Classical Heisenberg spins on the rectangular lattice, with J₁, J₂, J₃, J₆ and J₇

The infinite rectangular lattice consists of the integer points (x, y), with metric R² = x² + 2y². Each site has a classical unit vector S in three dimensions, and H = Σ J Sᵢ·Sⱼ, counting each pair once, with couplings labelled by symmetry class.

class | R² | example | pairs per site
1 | 1 | (0,0) to (1,0) | 1
2 | 2 | (0,0) to (0,1) | 1
3 | 3 | (0,0) to (1,1) | 2
6 | 8 | (0,0) to (0,2) | 1
7 | 9 | (0,0) to (1,2) | 2

Bound the ground-state energy per site, E₀, for (J₁, J₂, J₃, J₆, J₇) = (6, 2, 3, −1, −2), (5, 4, −2, 4, 4), (20, 15, 8, −18, −6) and (10, −3, 5, 2, 1).

Upper bounds given as decimals are rounded up. Gaps come from the printed bounds.

The Luttinger–Tisza method relaxes |S| = 1 on every site to ⟨|S|²⟩ = 1 on average. The energy is then a quadratic form in Fourier modes, so E₀ ≥ min λ(k), where λ is Λ = ½ Σ J e^(ik·r), summed over the separations r. Here k·r = ux + vy.
Λ = J₁ cos u + J₂ cos v + 2J₃ cos u cos v + J₆ cos 2v + 2J₇ cos u cos 2v

Symmetric points of the zone give:
k₁ = (0°, 0°): J₁ + J₂ + 2J₃ + J₆ + 2J₇
k₂ = (180°, 0°): J₂ + J₆ − J₁ − 2J₃ − 2J₇
k₃ = (0°, 180°): J₁ − J₂ − 2J₃ + J₆ + 2J₇
k₄ = (180°, 180°): 2J₃ + J₆ − J₁ − J₂ − 2J₇

For (6, 2, 3, −1, −2), in terms of each class's mean C = ⟨Sᵢ·Sⱼ⟩, the energy per site is E = 6C₁ + 2C₂ + 6C₃ − C₆ − 4C₇ ≥ −19. A squared sum of the spins a, b, c, … of a cluster is never negative, and averaging it over the cluster's symmetry images constrains these means. Brackets give the classes of its pairs.
On the rectangle a (0,0), b (1,0), c (0,1), d (1,1) [ab, cd in class 1; ac, bd in 2; ad, bc in 3], ⟨|a + b + c + d|²⟩ = 4 + 4C₁ + 4C₂ + 4C₃, so L₁ = 1 + C₁ + C₂ + C₃ ≥ 0.
On the rectangle a (0,0), b (1,0), c (0,2), d (1,2) [ab, cd in 1; ac, bd in 6; ad, bc in 7], ⟨|c + d − a − b|²⟩ = 4 + 4C₁ − 4C₆ − 4C₇, so L₂ = 1 + C₁ − C₆ − C₇ ≥ 0.
On a (0,0), b (1,0), c (0,1), d (1,2) [ab in 1; ac in 2; bc, cd in 3; bd in 6; ad in 7], ⟨|b + 2c + 3d − 2a|²⟩ = 18 − 4C₁ − 8C₂ + 16C₃ + 6C₆ − 12C₇, so L₃ = 9 − 2C₁ − 4C₂ + 8C₃ + 3C₆ − 6C₇ ≥ 0. So E + 29/3 = (10/3)L₁ + 2L₂ + (1/3)L₃ + (4/3)(1 + C₁) ≥ 0.
In floating point, λ = 9, −7, −7, 1 at the symmetric points. A numerical search suggests the line k = (180°, q). Along it, with t = cos q, λ = 6t² − 4t − 9, which is least at t = 1/3, where it is −29/3. The least found is −29/3, at k = (180°, 70.5°).
Coplanar spins at azimuth k·r on the site at r, with k = (180°, 70.5°), all at polar angle 90° (as whenever none is given), have C = (−1, 0.33381, −0.33381, −0.77715, 0.77715) and E ≤ −9.6666. So −29/3 ≤ E₀ ≤ −9.6666. Relative to the size of the upper bound, the gaps were 97% (bonds) and 0.00069% (squares, at the level of rounding). The lower bound used only ⟨|S|²⟩ = 1, so it holds for every mode. The uniform mode has eigenvalue 9, so at magnetization M, E ≥ −29/3 + (56/3)M², and a field h ≥ 112/3, which adds −hM, saturates the spins.

For (5, 4, −2, 4, 4), E = 5C₁ + 4C₂ − 4C₃ + 4C₆ + 8C₇ ≥ −25.
On (0,0), (0,1), (0,2) [ab, bc in 2; ac in 6], ⟨|a + 2b + c|²⟩ = 6 + 8C₂ + 2C₆, so L₄ = 3 + 4C₂ + C₆ ≥ 0.
On (0,0), (1,0), (0,2) [ab in 1; ac in 6; bc in 7], ⟨|a + 2b + c|²⟩ = 6 + 4C₁ + 2C₆ + 4C₇, so L₅ = 3 + 2C₁ + C₆ + 2C₇ ≥ 0.
On (0,0), (1,1), (0,2) [ab, bc in 3; ac in 6], ⟨|a − 2b + c|²⟩ = 6 − 8C₃ + 2C₆, so L₆ = 3 − 4C₃ + C₆ ≥ 0. So E + 17 = L₄ + (5/2)L₅ + (1/2)L₆ + 2(1 − C₃) + 3(1 + C₇) ≥ 0.
Here λ = 17, −1, 17, −17 at the symmetric points. The least found is −17, at k₄.
Collinear spins with k = (180°, 180°) have C = (−1, −1, 1, 1, −1) and E = −17. So E₀ = −17. The gaps were 47% (bonds) and 0 (squares).

For (20, 15, 8, −18, −6), E = 20C₁ + 15C₂ + 16C₃ − 18C₆ − 12C₇ ≥ −81. Better, E + 41 = 15L₁ + 5L₂ + (1 + C₃) + 13(1 − C₆) + 7(1 − C₇) ≥ 0.
Here λ = 21, −27, −41, −25 at the symmetric points. The least found is −41, at k₃.
Collinear spins with k = (0°, 180°) have C = (1, −1, −1, 1, 1) and E = −41. So E₀ = −41. The gaps were 98% (bonds) and 0 (squares).

For (10, −3, 5, 2, 1), E = 10C₁ − 3C₂ + 10C₃ + 2C₆ + 2C₇ ≥ −27.
On (0,0), (0,1), (1,2) [ab in 2; bc in 3; ac in 7], ⟨|2b + c − a|²⟩ = 6 − 4C₂ + 4C₃ − 2C₇, so L₇ = 3 − 2C₂ + 2C₃ − C₇ ≥ 0. So E + 23 = L₁ + 2L₅ + 2L₇ + 5(1 + C₁) + 5(1 + C₃) ≥ 0.
Here λ = 21, −23, 7, 3 at the symmetric points. The least found is −23, at k₂.
Collinear spins with k = (180°, 0°) have C = (−1, 1, −1, 1, −1) and E = −23. So E₀ = −23. The gaps were 17% (bonds) and 0 (squares).